Is Seidl's plan optimal for three particles with a Lorentzian repulsion?

On a continuous line, the unit cells from x = 0 to 13 have constant densities ρ = A 0.15, B 0.2, C 0.15, D 0.4, E 0.3, F 0.15, G 0.15, H 0.1, J 0.35, K 0.2, L 0.4, M 0.25, P 0.2. Pairs at distance d repel with w = 16/(d² + 16). V is the least mean repulsion of any plan, a joint distribution of the 3 positions with density ρ.

Bounds on V are rounded outwards (lower ones down, upper ones up), and percentages come from the printed numbers. Numbers after “at least” are rounded down, and those after “within” up, as is the constant κ.

With ∫xρ = 20.5 and ∫x²ρ = 180.900, the mean d² of a pair is at most (180.900 − 420.25/3) ≈ 40.82, which would need a fixed centre of mass. As w is falling and convex in d², V ≥ 0.844.

The running totals of ρ are 0.15, 0.35, 0.5, 0.9, 1.2, 1.35, 1.5, 1.6, 1.95, 2.15, 2.55, 2.8, 3. Seidl's plan puts particles where they reach t, t + 1 and t + 2, for t uniform in (0, 1), moving linearly through
t | positions | repulsion, at the unrounded positions
0 | 0, 4.33, 9.25 | 1.016
0.15 | 1, 4.83, 10 | 1.061
0.2 | 1.25, 5, 10.13 | 1.080
0.35 | 2, 6, 10.5 | 1.123
0.5 | 3, 7, 10.88 | 1.221
0.55 | 3.13, 7.5, 11 | 1.227
0.6 | 3.25, 8, 11.2 | 1.227
0.8 | 3.75, 8.57, 12 | 1.174
0.9 | 4, 8.86, 12.5 | 1.132
0.95 | 4.17, 9, 12.75 | 1.117
1 | 4.33, 9.25, 13 | 1.106
Integrating over t gives V ≤ 1.1393755. The plan would be optimal if w were convex in d, but w is concave below d ≈ 2.31. The tangent at d = 4 stays under w down to 0, and using it on that stretch makes w convex and gives V ≥ 1.1369504. The two differ because neighbours come within 3.20.

A plan on cell centres becomes a continuous one, with the same distances, when all particles slide together across their cells. This one gives V ≤ 1.155:
probability | cells | d | repulsion, rounded
0.15 | AEK | 4, 9, 5 | 0.500 + 0.165 + 0.390 = 1.055
0.05 | BEL | 3, 9, 6 | 0.640 + 0.165 + 0.308 = 1.113
0.15 | BFL | 4, 9, 5 | 0.500 + 0.165 + 0.390 = 1.055
0.15 | CGL | 4, 8, 4 | 0.500 + 0.200 + 0.500 = 1.200
0.05 | DHL | 4, 7, 3 | 0.500 + 0.246 + 0.640 = 1.386
0.05 | DHM | 4, 8, 4 | 0.500 + 0.200 + 0.500 = 1.200
0.2 | DJM | 5, 8, 3 | 0.390 + 0.200 + 0.640 = 1.230
0.1 | DJP | 5, 9, 4 | 0.390 + 0.165 + 0.500 = 1.055
0.05 | EJP | 4, 8, 4 | 0.500 + 0.200 + 0.500 = 1.200
0.05 | EKP | 5, 8, 3 | 0.390 + 0.200 + 0.640 = 1.230

For a lower bound, take any plan and round each coordinate up or down at random, independently and without bias, to a mesh of spacing h. That adds a variance of h²/6 on average, so if w″ ≤ κ the repulsion rises by at most κh²/6 for each pair, or κh²/2 in all. Here w″ peaks at d² = 16, and κ = 0.0313 suffices. Whatever the plan, each cell's weight goes equally to its ends, giving node occupations m. So for any potential u on the nodes, the rounded plan costs at least the mesh bound, Σmu + min(repulsion − Σu), minimized over all their configurations. For h = 1, with an optimal u rounded:
x = 0, 1, 2, 3, 4, 5, 6, 7, 8, 9, 10, 11, 12, 13: m = 0.075, 0.175, 0.175, 0.275, 0.35, 0.225, 0.15, 0.125, 0.225, 0.275, 0.3, 0.325, 0.225, 0.1; u = 0, 0.137, 0.312, 0.487, 0.632, 0.604, 0.574, 0.544, 0.574, 0.604, 0.495, 0.35, 0.175, 0
Rounded down, Σmu is 1.3205 and the minimum is −0.1814, with particles at 0, 4 and 10.

Finer meshes, with upper bounds from sliding plans across cells of side h (the best of which stands for V in gap/V), give
h | nodes | mesh bound | κh²/2, rounded up | V ≥ | V ≤ | gap/V | time
1 | 14 | 1.139 | 0.016 | 1.123 | 1.155 | 2.8% | 0.02 s
1/2 | 27 | 1.1388 | 0.0040 | 1.1348 | 1.1436 | 0.77% | 0.02 s
1/4 | 53 | 1.13947 | 0.00098 | 1.13849 | 1.14016 | 0.15% | 0.05 s
1/8 | 105 | 1.13939 | 0.00025 | 1.13914 | 1.13957 | 0.038% | 0.1 s
1/16 | 209 | 1.139382 | 0.000062 | 1.139320 | 1.139424 | 0.0091% | 0.8 s
1/32 | 417 | 1.1393769 | 0.0000153 | 1.1393616 | 1.1393876 | 0.0023% | 6 s

The best of these bounds are 1.1393616 ≤ V ≤ 1.1393755, so Seidl's plan is within 0.0013%, but not proved optimal. Changing the range in w = s/(d² + s), and taking the better of the mesh h = 1/16 and the bounds from Seidl's plan:
s | V ≥ | V ≤ | Seidl's plan | which is
1 | 0.1256 | 0.1257 | 0.1257 | optimal, as the tangent at d = 1 leaves w unchanged at all its distances
6.25 | 0.6141 | 0.6142 | 0.6142 | optimal, as the tangent at d = 2.5 leaves w unchanged at all its distances
42.25 | 1.7675 | 1.7677 | 1.7797 | too high by at least 0.67%
144 | 2.40476 | 2.40481 | 2.44578 | too high by at least 1.7%